A sum of squares for three coupled anharmonic coordinates

(a) A particle in three dimensions has H = −∇² + V with V = x⁴ + 4y⁴ + 2y²z² + 2x² + xz/2 + z²/4 (ħ²/2m = 1). E₀ is its lowest energy. Enclose E₀ between a sum of squares and a Gaussian.
(b) As in (a), with V = x⁴ + 4y⁴ + 2y²z² + 2x² + xz + z²/4.
(c) As in (a), with V = x⁴ + 4y⁴ + 2y²z² + 2x² + 2xz + z²/4.

Bounds are rounded outwards (lower ones down, upper ones up). Gaps and percentages come from the rounded numbers as printed.

(a) For any real vector field W, H = ΣAᵢ†Aᵢ + U with Aᵢ = ∂ᵢ + Wᵢ and U = V + div W − |W|². So E₀ ≥ min U.

W = (2x/5, 2y/5, 2z/5) has div W = 6/5 and |W|² = 4x²/25 + 4y²/25 + 4z²/25, so
  U = x⁴ + 4y⁴ + 2y²z² + 46x²/25 + xz/2 − 4y²/25 + 9z²/100 + 6/5
    = (x² − 2/25)² + 4(y² − 1/50)² + 2y²z² + 2(x + z/8)² + 47z²/800 + 149/125
and E₀ ≥ 149/125 = 1.192.

W = (8x/5, 8y/5, 2z/5) has div W = 18/5 and |W|² = 64x²/25 + 64y²/25 + 4z²/25, so
  U = x⁴ + 4y⁴ + 2y²z² − 14x²/25 + xz/2 − 64y²/25 + 9z²/100 + 18/5
    = (x² − 17/25)² + 4(y² − 8/25)² + 2y²z² + (4/5)(x + 5z/16)² + 19z²/1600 + 341/125
and E₀ ≥ 341/125 = 2.728.

W = (8x/5 + z/10, 8y/5, x/10 + 2z/5) has div W = 18/5 and |W|² = 257x²/100 + 2xz/5 + 64y²/25 + 17z²/100, so
  U = x⁴ + 4y⁴ + 2y²z² − 57x²/100 + xz/10 − 64y²/25 + 2z²/25 + 18/5
    = (x² − 41/100)² + 4(y² − 8/25)² + 2y²z² + (1/4)(x + z/5)² + 7z²/100 + 30223/10000
and E₀ ≥ 30223/10000 > 3.022.

Upper bound. Let ψ² be Gaussian with covariance C = [[α, 0, κ], [0, β, 0], [κ, 0, δ]] and mean 0, so that its kinetic energy is tr C⁻¹/4. Here ⟨V⟩ = 3α² + 12β² + 2βδ + 2α + κ/2 + δ/4. With α = 3/10, β = 1/5, δ = 3/5 and κ = −1/25, E₀ ≤ (375/446 + 5/4 + 375/892) + (27/100 + 12/25 + 6/25 + 3/5 − 1/50 + 3/20) = 23589/5575 < 4.232.

So 3.022 ≤ E₀ ≤ 4.232, a gap of 29% of the zero-point energy. Numerically (uncertified) E₀ ≈ 4.1673. On the same scale the lower bounds 1.192, 2.728 and 3.022 miss it by 71%, 35% and 27%, and the upper by 1.6%.

(b) W = (x/3, y/3, z/3) has div W = 1 and |W|² = x²/9 + y²/9 + z²/9, so
  U = x⁴ + 4y⁴ + 2y²z² + 17x²/9 + xz − y²/9 + 5z²/36 + 1
    = (x² − y²/2 − 1/18)² + (15/4)(y² − 1/45)² + x²y² + 2y²z² + 2(x + z/4)² + z²/72 + 403/405
and E₀ ≥ 403/405 > 0.99.

W = (3x/2, 7y/4, z/4) has div W = 7/2 and |W|² = 9x²/4 + 49y²/16 + z²/16, so
  U = x⁴ + 4y⁴ + 2y²z² − x²/4 + xz − 49y²/16 + 3z²/16 + 7/2
    = (x² − y²/12 − 19/24)² + (575/144)(y² − 2/5)² + x²y²/6 + 2y²z² + (4/3)(x + 3z/8)² + 143/64
and E₀ ≥ 143/64 > 2.23.

W = (8x/5 + z/5, 8y/5, x/5 + 2z/5) has div W = 18/5 and |W|² = 13x²/5 + 4xz/5 + 64y²/25 + z²/5, so
  U = x⁴ + 4y⁴ + 2y²z² − 3x²/5 + xz/5 − 64y²/25 + z²/20 + 18/5
    = (x² − 2/5)² + 4(y² − 8/25)² + 2y²z² + (1/5)(x + z/2)² + 1894/625
and E₀ ≥ 1894/625 > 3.03.

Upper bound. Here ⟨V⟩ = 3α² + 12β² + 2βδ + 2α + κ + δ/4. With α = 3/10, β = 1/5, δ = 3/5 and κ = −3/50, E₀ ≤ (125/147 + 5/4 + 125/294) + (27/100 + 12/25 + 6/25 + 3/5 − 3/50 + 3/20) = 20607/4900 < 4.21.

So 3.03 ≤ E₀ ≤ 4.21, a gap of 28% of the zero-point energy. Numerically (uncertified) E₀ ≈ 4.142. On the same scale the lower bounds 0.99, 2.23 and 3.03 miss it by 76%, 46% and 27%, and the upper by 1.6%.

(c) W = (x/2, 2y, 0) has div W = 5/2 and |W|² = x²/4 + 4y², so
  U = x⁴ + 4y⁴ + 2y²z² + 7x²/4 + 2xz − 4y² + z²/4 + 5/2
    = (x² − 9/8)² + 4(y² − 1/2)² + 2y²z² + 4(x + z/4)² + 15/64
and E₀ ≥ 15/64 > 0.23.

W = (8x/5 + 2z/5, 2y, 2x/5 + z/5) has div W = 19/5 and |W|² = 68x²/25 + 36xz/25 + 4y² + z²/5, so
  U = x⁴ + 4y⁴ + 2y²z² − 18x²/25 + 14xz/25 − 4y² + z²/20 + 19/5
    = (x² − 29/25)² + 4(y² − 1/2)² + 2y²z² + (8/5)(x + 7z/40)² + z²/1000 + 909/625
and E₀ ≥ 909/625 > 1.45.

Upper bound. Here ⟨V⟩ = 3α² + 12β² + 2βδ + 2α + 2κ + δ/4. With α = 3/10, β = 1/5, δ = 4/5 and κ = −1/5, E₀ ≤ (1 + 5/4 + 3/8) + (27/100 + 12/25 + 8/25 + 3/5 − 2/5 + 1/5) = 819/200 < 4.10.

So 1.45 ≤ E₀ ≤ 4.10, a gap of 53% of the zero-point energy (5.03). Numerically (uncertified) E₀ ≈ 4.026. On the same scale the lower bounds 0.23 and 1.45 miss it by 75% and 51%, and the upper by 1.5%.